Bounds on BeLiHe⁷⁺ (isosceles triangle with apex angle 90°, R = 0.8 bohr) carried over from other molecules

Two electrons move in the continuum around fixed nuclei: Li and He are each a distance R from Be, at an angle of 90°, where R = 0.8. In atomic units Ĥ = h₁ + h₂ + 1/r₁₂, with h = −∇²/2 − 3/r_Li − 4/r_Be − 2/r_He. Energies omit the nuclear repulsion, 8/0.8 + 12/0.8 + 6/1.1314 ≈ 30.303. The point group is Cs, with Li at (0.56, 0, 0), Be at (−0.20, −0.25, 0) and He at (−0.45, 0.51, 0). How well do certified results for other charges and sizes bound the energy E of its lowest singlet and triplet, with no new integral?

Bounds are rounded outwards (lower ones down, upper ones up), with L/κ and its weighted sum rounded down and the cost of missing charge up. Percentages come from the printed numbers.

Let another molecule have the certified lower bound L, and fit on some of these centres when enlarged κ times. Scaling gives κT − ΣZ/r + 1/r₁₂ ≥ L/κ with its charges Z, where T is the kinetic energy. From a library of solved molecules of comparable charge and size, a linear program picks some, with weights w that use no more repulsion than Ĥ has (Σw ≤ 1), and leave a share t = 1 − Σwκ ≥ 0 of T. If charges totalling z are missing once w is rounded down, they and tT are bounded like a hydrogenic atom, which costs z²/t for singlets and 5z²/(8t) for triplets. Then E is at least Σ wL/κ less that cost. Each row names a molecule, its charges and the centres that it is put on, and κ is the first two centres' distance here over that in the molecule (rounded up if irrational).

singlets of diatomics | L | κ | Z at Li | Z at Be | Z at He | L/κ | w
Li₂⁴⁺ (3, 3) on Be, He | −13.512 | 0.8/1.25 = 0.64 | 0 | 3 | 3 | −21.113 | 0.433
Be₂⁶⁺ (4, 4) on Li, Be | −26.344 | 0.8/0.8 = 1 | 4 | 4 | 0 | −26.344 | 0.08
Be₂⁶⁺ (4, 4) on Be, He | −26.344 | 0.8/0.8 = 1 | 0 | 4 | 4 | −26.344 | 0.05
Be₂⁶⁺ (4, 4) on Li, He | −20.757 | 1.131371/1.5 ≈ 0.75425 | 4 | 0 | 4 | −27.521 | 0.125
N₂¹²⁺ (7, 7) on Li, Be | −79.698 | 0.8/0.5 = 1.6 | 7 | 7 | 0 | −49.812 | 0.311
weighted sum |  | 0.99900125 | 2.997 | 3.996 | 1.999 | −31.4984 | 0.999

With z = 0.003 + 0.004 + 0.001 and t = 0.00099875, E ≥ −31.4984 − 0.0641 = −31.5625.

singlets of up to three centres | L | κ | Z at Li | Z at Be | Z at He | L/κ | w
LiHe₂⁵⁺ (2, 3, 2) on Li, Be, He | −15.791 | 0.8/1 = 0.8 | 2 | 3 | 2 | −19.739 | 0.625
Be₂Li⁹⁺ (4, 4, 3) on Li, Be, He | −33.353 | 0.8/0.8 = 1 | 4 | 4 | 3 | −33.353 | 0.25
FC¹³⁺ (9, 6) on Be, Li | −107.442 | 0.8/0.4 = 2 | 6 | 9 | 0 | −53.721 | 0.125
weighted sum |  | 1 | 3 | 4 | 2 | −27.3903 | 1

No charge is missing, so E ≥ −27.3903. From above, the library's best singlet trial function for this shape, that of LiHe₂⁵⁺ (2, 3, 2) on Li, Be, He, with κ = 0.8, has T ≤ 7.273, 1/r₁₂ ≤ 1.503 and Σ1/r ≥ 2.362 at Li/He and 5.038 at Be, so E ≤ 7.273/0.8² + (1.503 − 5·2.362 − 4·5.038)/0.8 ≤ −26.709.

triplets of diatomics | L | κ | Z at Li | Z at Be | Z at He | L/κ | w
Li₂⁴⁺ (3, 3) on Li, Be | −12.860 | 0.8/1.25 = 0.64 | 3 | 3 | 0 | −20.094 | 0.562
CB⁹⁺ (6, 5) on Be, Li | −46.157 | 0.8/0.6 = 4/3 | 5 | 6 | 0 | −34.618 | 0.145
CB⁹⁺ (6, 5) on Be, He | −46.157 | 0.8/0.6 = 4/3 | 0 | 6 | 5 | −34.618 | 0.02
N₂¹²⁺ (7, 7) on Be, He | −73.831 | 0.8/0.5 = 1.6 | 0 | 7 | 7 | −46.145 | 0.188
N₂¹²⁺ (7, 7) on Li, He | −65.329 | 1.131371/0.8 ≈ 1.41422 | 7 | 0 | 7 | −46.195 | 0.083
weighted sum |  | 0.99786026 | 2.992 | 3.992 | 1.997 | −29.5143 | 0.998

With z = 0.008 + 0.008 + 0.003 and t = 0.00213974, E ≥ −29.5143 − 0.1055 = −29.6198.

triplets of up to three centres | L | κ | Z at Li | Z at Be | Z at He | L/κ | w
LiHe₂⁵⁺ (2, 3, 2) on Li, Be, He | −13.471 | 0.8/1 = 0.8 | 2 | 3 | 2 | −16.839 | 0.625
Be₂Li⁹⁺ (4, 4, 3) on Li, Be, He | −30.869 | 0.8/0.8 = 1 | 4 | 4 | 3 | −30.869 | 0.25
FC¹³⁺ (9, 6) on Be, Li | −90.331 | 0.8/0.4 = 2 | 6 | 9 | 0 | −45.166 | 0.125
weighted sum |  | 1 | 3 | 4 | 2 | −23.8874 | 1

No charge is missing, so E ≥ −23.8874. From above, the library's best triplet trial function for this shape, that of LiHeH⁴⁺ (2, 3, 1) on Li, Be, He, with κ = 0.64, has T ≤ 7.464, 1/r₁₂ ≤ 0.770 and Σ1/r ≥ 2.975 at Li, 3.895 at Be and 1.409 at He, so E ≤ 7.464/0.64² + (0.770 − 3·2.975 − 4·3.895 − 2·1.409)/0.64 ≤ −23.266.

Solving this system directly shows the losses. In brackets is each bound's distance from the direct upper bound, relative to the ionization energy (the ion's ground energy, from a separate trial function, less this level's upper bound: −14.579 + 26.972 = 12.393 for ¹A′, −14.579 + 23.526 = 8.947 for ³A′):

spin | direct enclosure | direct, without electron repulsion | carried lower bounds | carried upper bound
singlet | [−26.972612, −26.972416] | −29.164 (18%) | −31.5625 (37%), −27.3903 (3.4%) | −26.709 (2.1%)
triplet | [−23.526697, −23.526070] | −24.719 (13%) | −29.6198 (68%), −23.8874 (4.0%) | −23.266 (2.9%)

The carried bounds alone put the triplet at least 2.8216 above the singlet.